Weighted clusters for the spin-1/2 Heisenberg model on a modulated square lattice, J = (1, 0.4, 0.6, 0.5)

Spins 1/2 sit on an infinite square lattice with a periodic pattern of couplings. Its 2D cell has eight sites (A1 to A4, B1 to B4), and B3(1,0) is B3 shifted by (1,0) cells. Each cell's 16 bonds form four symmetry classes:
class 1, J₁ = 1: A1–B1, A2–B2, A3–B4, A4–B3 (making dimers)
class 2, J₂ = 0.4: B1–B3(1,0), B1–B4(1,−1), B2–B3, B2–B4(0,−1) (making squares)
class 3, J₃ = 0.6: A1–B2, A2–B1, A3–B3, A4–B4 (making dimers)
class 4, J₄ = 0.5: A1–A3(1,0), A1–A4, A2–A3(1,−1), A2–A4(0,−1) (making squares)
H = Σ J Sᵢ·Sⱼ counts each bond once, with ħ = 1. Bound the ground-state energy per site, e.

Bounds are rounded outwards (lower ones down, upper ones up). Unless stated otherwise, gaps and percentages come from the printed numbers.

Let c₁, c₂, c₃, c₄ be the means of ⟨S·S⟩ over each class. Then e = 0.5 c₁ + 0.2 c₂ + 0.3 c₃ + 0.25 c₄. Adding angular momenta shows c₁ + c₃ ≥ −1 on a two-arm star (A1, B1, B2), c₁ + c₂ ≥ −1 on a two-arm star (B1, A1, B3(1,0)) and c₁ + c₃ + c₄ ≥ −5/4 on a three-arm star (A1, A4, B1, B2). Multiplying by 0.05, 0.2 and 0.25 and summing gives e ≥ −0.5625.

Any state bounds e from above. These repeat a unit along the given cell vectors, perhaps with commuting or disjoint gates on top, so that interval arithmetic can evaluate them on the infinite lattice.
optimized unit | repeated by | e ≤
eight unentangled spins | (1,0) (0,1) | −0.3125 + 10⁻⁶
eight spins with 16 commuting gates exp(−iθSᶻSᶻ), one a bond, in local axes | (1,0) (0,1) | −0.4220
one 16-site cluster | (1,1) (1,−1) | −0.4356
one 16-site cluster joined by three 4-site gates | (1,1) (1,−1) | −0.4426

For Anderson's cluster bound, spread one cell's total couplings, 4 for c₁, 1.6 for c₂, 2.4 for c₃ and 2 for c₄, over the matching terms in a cluster, to make an operator W. Averaged over its symmetry copies, ⟨W⟩ = 8e in the ground state, so e ≥ λ/8 for its lowest eigenvalue λ. The weights can be tuned, and other terms added with weights that cancel over equivalent places, since neither changes that average. These are five of 46 clusters tried with tuned weights, each the best trade-off of bound and simplicity in its size range, except III, picked as a weaker contrast:
I, a square with two of its eight neighbours: A1, A4, B3, B2, A2, A2(0,1)
II, a class-1 bond with its six neighbours: A1, B1, A2, B2, A3(1,0), B3(1,0), A4, B4(1,−1)
III, a square with four of its eight neighbours: A1, B1, A2, B2, A3(1,0), A4(0,−1), B3(1,0), B4(0,−1)
IV, A1 with its four neighbours and six further sites: A1, A3(1,0), A4, B1, B2, A2, A2(0,1), B3, B3(1,0), B4(1,−1), B4(1,0)
V, A1 with its four neighbours and eight further sites: A1, A3(1,0), A4, B1, B2, A2, A2(0,1), B3, B3(1,0), B4(0,−1), B4, B4(1,−1), B4(1,0)

The table has certified lower bounds on e, with the number of free weights in brackets. The gap is from a row's best bound to the best trial state's energy, relative to that energy's magnitude, 0.4426.
cluster | sites | bonds by class | equal weights | tuned weights | added pair terms | added four-site terms | gap | seconds
I | 6 | 2+1+1+2 | −0.5278 | −0.5216 (2) | none free | none free | 18% | <0.1
II | 8 | 2+2+3+2 | −0.5488 | −0.4893 (5) | −0.4892 (7) | none free | 11% | 0.1
III | 8 | 2+2+4+2 | −0.5718 | −0.5100 (1) | none free | none free | 15% | 0.1
IV | 11 | 4+3+3+4 | −0.4913 | −0.4748 (10) | −0.4695 (25) | not run | 6.1% | 1
V | 13 | 4+4+4+4 | −0.4776 | −0.4693 (12) | −0.4636 (40) | not run | 4.7% | 8
On V, tuned weights close 24% of the gap from −0.4776 and added pair terms 16%.

Number the sites of V from 1 to 13. Each row's terms share its weight evenly.
for | terms | equal weight | mean in a ground state of that W | tuned weight
c₁ | 1–4 | 1 | −0.509 | 2.2
c₁ | 2–13 | 1 | −0.569 | 0.4
c₁ | 3–8 | 1 | −0.542 | 0.6
c₁ | 5–6 | 1 | −0.568 | 0.8
c₂ | 4–9 | 0.4 | −0.275 | 0.4
c₂ | 4–12 | 0.4 | −0.281 | 0.5
c₂ | 5–8 | 0.4 | −0.202 | 0.4
c₂ | 5–10 | 0.4 | −0.259 | 0.3
c₃ | 1–5 | 0.6 | −0.291 | 1.2
c₃ | 2–9 | 0.6 | −0.320 | 0.2
c₃ | 3–11 | 0.6 | −0.341 | 0.3
c₃ | 4–6 | 0.6 | −0.307 | 0.7
c₄ | 1–2 | 0.5 | −0.195 | 0.8
c₄ | 1–3 | 0.5 | −0.201 | 0.9
c₄ | 2–7 | 0.5 | −0.267 | 0.1
c₄ | 3–7 | 0.5 | −0.279 | 0.2
Equal weights let c₁ be −0.569 on 2–13 but −0.509 on the equivalent 1–4. Tuning gives these two terms the weights 0.40 and 2.2, and both means become −0.539 in a mixture of the tuned W's lowest states. For total Sᶻ = 1/2, 3/2, 5/2, 7/2, 9/2, W's lowest levels are −3.7560, −3.7560, −3.7560, −3.1607, −2.3465, and no other sector goes below the least of them. With these rounded weights, interval Cholesky factorization proves W ≥ −3.7561, so e ≥ −0.4696. The table's −0.4693 comes from a separate certificate, with the weights tuned to seven decimals.

That optimum still tells apart operators that the lattice makes equivalent. Added terms equalize the sets (a), (b) and (c) in turn, each the best of up to four tried, using six of the 28 further free weights.
set | added terms | mean just before its turn | weight
(a) | S·S on 1–11 | 0.140 | −0.04
(a) | S·S on 2–5 | 0.151 | −0.07
(a) | S·S on 7–9 | 0.240 | 0.11
(b) | S·S on 1–9 | 0.174 | −0.33
(b) | S·S on 3–5 | 0.173 | −0.12
(b) | S·S on 6–10 | 0.188 | 0.36
(b) | S·S on 7–11 | 0.215 | 0.09
(c) | S·S on 1–10 | 0.140 | −0.28
(c) | S·S on 6–9 | 0.175 | 0.28
The 16 earlier weights are now 2.27, 0.42, 0.63, 0.68, 0.4, 0.47, 0.32, 0.41, 1.3, 0.21, 0.36, 0.53, 0.75, 0.84, 0.17, 0.24. With this rounding, W ≥ −3.7299, so e ≥ −0.4663, a gain of 0.0033. With unrounded weights, the three steps bring 56%, 24% and 20% of the gain. The table's −0.4636 comes from a separate certificate, with all 40 free weights tuned to seven decimals.

The best lower bound is the table's entry for V with added pair terms, whose certificate isn't printed. So −0.4636 ≤ e ≤ −0.4426, which is 0.1301 to 0.1511 below the unentangled state's −0.3125. Quantum Monte Carlo on 800 sites at temperature 1/40 gives an uncertified −0.4503 ± 0.0001, 63% of the way from the lower bound to the upper.
uncertified mean | optimum of cluster V | best trial state | difference × coefficient in e
c₁ | −0.5379 | −0.5336 | 0.0022
c₂ | −0.2249 | −0.1792 | 0.0091
c₃ | −0.3179 | −0.3084 | 0.0029
c₄ | −0.2172 | −0.1901 | 0.0068
The last column adds up to 0.0210, which is cluster V's gap.

Retuning cluster V, without added terms, at other values of J₂ gives these bounds, beside its uncertified means:
J₂ | e ≥ | c₁ | c₂ | c₃ | c₄
−0.2 | −0.4321 | −0.63 | 0.02 | −0.30 | −0.10
0 | −0.4358 | −0.61 | −0.09 | −0.31 | −0.15
0.2 | −0.4490 | −0.58 | −0.17 | −0.32 | −0.19
0.6 | −0.4956 | −0.50 | −0.29 | −0.31 | −0.26
0.8 | −0.5266 | −0.46 | −0.33 | −0.30 | −0.29
1.2 | −0.5981 | −0.40 | −0.38 | −0.28 | −0.33
Used as a trial state at another J₂, the original ground state has energy e + (0.5 c₂)(J₂ − 0.4), which can't be below that row's bound. Since e ≤ −0.4426, J₂ = 1.2 gives c₂ ≥ (−0.5981 + 0.4426)/0.4 ≥ −0.389 and J₂ = −0.2 gives c₂ ≤ (−0.4321 + 0.4426)/(−0.3) ≤ −0.035.